Two fermions and an impurity in a one-dimensional trap

Two identical fermions A of mass 1 and an atom B of mass 6 move on a continuous line, each in a harmonic trap with ħ = ω = 1. Pairs repel by gδ(x − x′), with g(AB) = 2. E is the third level of even parity of the internal motion, without the centre of mass's ½.

Bounds are rounded outwards (lower ones down, upper ones up). Gaps come from the printed numbers.

In mass-scaled coordinates this is a plane oscillator, where a pair of reduced mass μ makes a δ line of strength γ = g√μ: 2√(6/7) = 1.8516 for AB. Each ordering fills a wedge of angle φ, with cos²φ = (1/2) × (6/7)/1² = 3/7 (49.107°) for AAB and cos²φ = (6/7) × (6/7)/6² = 1/49 (81.787°) for ABA. Free levels are 3, 5, 5, 7, 7, 7, 9, 9, …, and hard cores on all three pairs give 3 + 180°/49.107° in AAB, so 5 ≤ E ≤ 6.666.

In the free states with (3, 1) and (1, 3) quanta along and across AA, √π V = 2 × 1.8516 × [[108/343, 108/343], [108/343, 138/343]] ≈ [[1.166, 1.166], [1.166, 1.490]], with eigenvalues 0.151 and 2.505, so first order estimates 5 + 2.505/√π = 6.413.

Weinstein weakens each line by letting it act on only n Hermite modes. With G their free resolvent, each negative eigenvalue of 1/γ + G(ε) is a level lifted above ε. Take ε = 5.28 and the mode exp(−x²/2), which leaves 4.78 for the motion across. On one line G = Γ(−2.14)/2Γ(−1.64) = −0.6855. Between lines √π G = Σⱼ C(2j, j) 4⁻ʲ cos²ʲφ/(2j + 1 − ε):
AB and the other AB: −1/4.28 − (1/98)/2.28 − (3/19208)/0.28 + 2.66×10⁻⁶/1.72 + 4.74×10⁻⁸/3.72 + …, so the whole series gives G = −0.1347.
On the normalized difference of the AB modes, 1/γ + G = 0.5401 − 0.6855 + 0.1347 ≈ −0.011. Of three free levels under 5.28, two can stay, so E ≥ 5.28. At 5.33, 0.110 lifts zero of three, too few.

Rayleigh–Ritz with polynomials in each wedge's polar coordinates gives upper bounds. Gaps are relative to the shift from 5, about 0.865.
n | trial functions | lower | upper | gap | time
1 | hard cores | 5.28 | 6.67 | 161% | 40 ms
2 | hard cores | 5.31 | 6.67 | 157% | 40 ms
4 | 36 | 5.8643 | 5.8735 | 1.1% | 50 ms
8 | 78 | 5.865004 | 5.865022 | 0.0021% | 60 ms
16 | 170 | 5.86502093 | 5.86502187 | 0.00011% | 90 ms
So 5.86502093 ≤ E ≤ 5.86502187.

The same methods enclose the other low levels of this symmetry.
level | free | bounds (lower at n = 8) | all cores hard
lowest | 3 | [3.929854, 3.929858] | 1 + 180°/49.107° ≈ 4.665 in AAB
second | 5 | [5.083406, 5.083407] | 1 + 360°/81.787° ≈ 5.402 in ABA
fourth | 7 | [7.072955, 7.072957] | 3 + 360°/81.787° ≈ 7.402 in ABA
fifth | 7 | [7.601256, 7.601258] | 1 + 360°/49.107° ≈ 8.331 in AAB
sixth | 7 | [7.818769, 7.818825] | 5 + 180°/49.107° ≈ 8.665 in AAB

Scaling all couplings:
g(AB) | lower at n = 16 | upper
0.2 | 5.1337184 | 5.1337185
1 | 5.5430725 | 5.5430729
4 | 6.1973082 | 6.1973102
20 | 6.5796235 | 6.5796256